Nine impenetrable particles of unequal masses

Point particles of masses 2, 2, 1, 2, 2, 6, 6, 2 and 6 keep that order in a hard box of length 1. H = −Σ(1/mᵢ)∂ᵢ², and ψ vanishes at every contact, so this is a billiard in a 9-simplex. Bound its ground energy E, in units of π².

Bounds are rounded outwards (lower ones down, upper ones up). Percentages come from the printed bounds.

Equal masses m are free fermions with E = 285/m, and adding mass lowers E, so 95/2 ≤ E ≤ 285.

Let s₀, …, s₉ be the gaps. Their product φ is positive, and its local energy Hφ/φ, whose minimum is a lower bound (Barta), is 1/(s₀s₁) + 1/(s₁s₂) + 2/(s₂s₃) + 1/(s₃s₄) + 1/(s₄s₅) + 1/(3s₅s₆) + 1/(3s₆s₇) + 1/(s₇s₈) + 1/(3s₈s₉). Apply AM–GM with the weights (7, 4, 8, 5, 6, 3, 3, 6, 4)/46. The resulting monomial is least at s = (7, 11, 12, 13, 11, 9, 6, 9, 10, 4)/92, so π²E ≥ 8×46³/(4⁴·6⁶·7⁷·8¹²·9¹⁸·10¹⁵·11²²·12²⁴·13¹³·14⁷·18⁶·24⁴)^(1/46), or E ≥ 70.05.

Dropping the kinetic energy of every (k + 1)-th particle turns it into a wall that may stand anywhere. A block between walls costs e/length², and by Hölder the blocks together cost at least (Σ∛e)³. Unequal blocks are triangles and tetrahedra, certified by finite elements. Their e and all cube roots are rounded down.

k | frozen particles | blocks' masses and e | cost
1 | 1, 3, 5, 7, 9 | (2) 1/2; (2) 1/2; (6) 1/6; (2) 1/2 | (0.793 + 0.793 + 0.550 + 0.793)³ ≥ 25.12
1 | 2, 4, 6, 8 | (2) 1/2; (1) 1; (2) 1/2; (6) 1/6; (6) 1/6 | (0.793 + 1 + 0.793 + 0.550 + 0.550)³ ≥ 50.08
2 | 1, 4, 7 | (2, 1) 3.643; (2, 6) 1.555; (2, 6) 1.555 | (1.538 + 1.158 + 1.158)³ ≥ 57.24
2 | 2, 5, 8 | (2) 1/2; (1, 2) 3.643; (6, 6) 5/6; (6) 1/6 | (0.793 + 1.538 + 0.941 + 0.550)³ ≥ 55.83
2 | 3, 6, 9 | (2, 2) 5/2; (2, 2) 5/2; (6, 2) 1.555 | (1.357 + 1.357 + 1.158)³ ≥ 58.05
3 | 1, 5, 9 | (2, 1, 2) 8.892; (6, 6, 2) 3.665 | (2.071 + 1.541)³ ≥ 47.12
3 | 2, 6 | (2) 1/2; (1, 2, 2) 9.163; (6, 2, 6) 3.514 | (0.793 + 2.092 + 1.520)³ ≥ 85.47
3 | 3, 7 | (2, 2) 5/2; (2, 2, 6) 5.063; (2, 6) 1.555 | (1.357 + 1.717 + 1.158)³ ≥ 75.79
3 | 4, 8 | (2, 2, 1) 9.163; (2, 6, 6) 3.665; (6) 1/6 | (2.092 + 1.541 + 0.550)³ ≥ 73.19

Each particle moves in k of its k + 1 rows, so E ≥ 25.12 + 50.08 ≥ 75.20, E ≥ (57.24 + 55.83 + 58.05)/2 ≥ 85.56 and E ≥ (47.12 + 85.47 + 75.79 + 73.19)/3 ≥ 93.85. From above, try Πsᵃ, with a power a for each gap.

gap | adjacent Σ1/m | a | Σ(1/m)/(2a − 1) | mean s
s₀ | 1/2 | 5/4 | 1/3 | 3.5/41 = 0.085
s₁ | 1/2 + 1/2 = 1 | 7/4 | 2/5 | 4.5/41 = 0.110
s₂ | 1/2 + 1 = 3/2 | 2 | 1/2 | 5/41 = 0.122
s₃ | 1 + 1/2 = 3/2 | 2 | 1/2 | 5/41 = 0.122
s₄ | 1/2 + 1/2 = 1 | 7/4 | 2/5 | 4.5/41 = 0.110
s₅ | 1/2 + 1/6 = 2/3 | 3/2 | 1/3 | 4/41 = 0.098
s₆ | 1/6 + 1/6 = 1/3 | 5/4 | 2/9 | 3.5/41 = 0.085
s₇ | 1/6 + 1/2 = 2/3 | 3/2 | 1/3 | 4/41 = 0.098
s₈ | 1/2 + 1/6 = 2/3 | 3/2 | 1/3 | 4/41 = 0.098
s₉ | 1/6 | 1 | 1/6 | 3/41 = 0.073

With Σ(2a + 1) = 41 and the fourth column's sum, Dirichlet's integral gives π²E ≤ 40×39×(317/90)/4. A polynomial factor improves on it:

degree | terms | E ≤ | excess over 93.85 | time
0 | 1 | 139.2 | 48% | 5 ms
1 | 10 | 137.4 | 46% | 6 ms
2 | 55 | 127.7 | 36% | 10 ms
3 | 220 | 124.4 | 33% | 80 ms

So 93.85 ≤ E ≤ 124.4, where the lower bound is that of k = 3. The last trial state has the mean gaps (0.088, 0.113, 0.129, 0.129, 0.113, 0.097, 0.078, 0.095, 0.095, 0.063).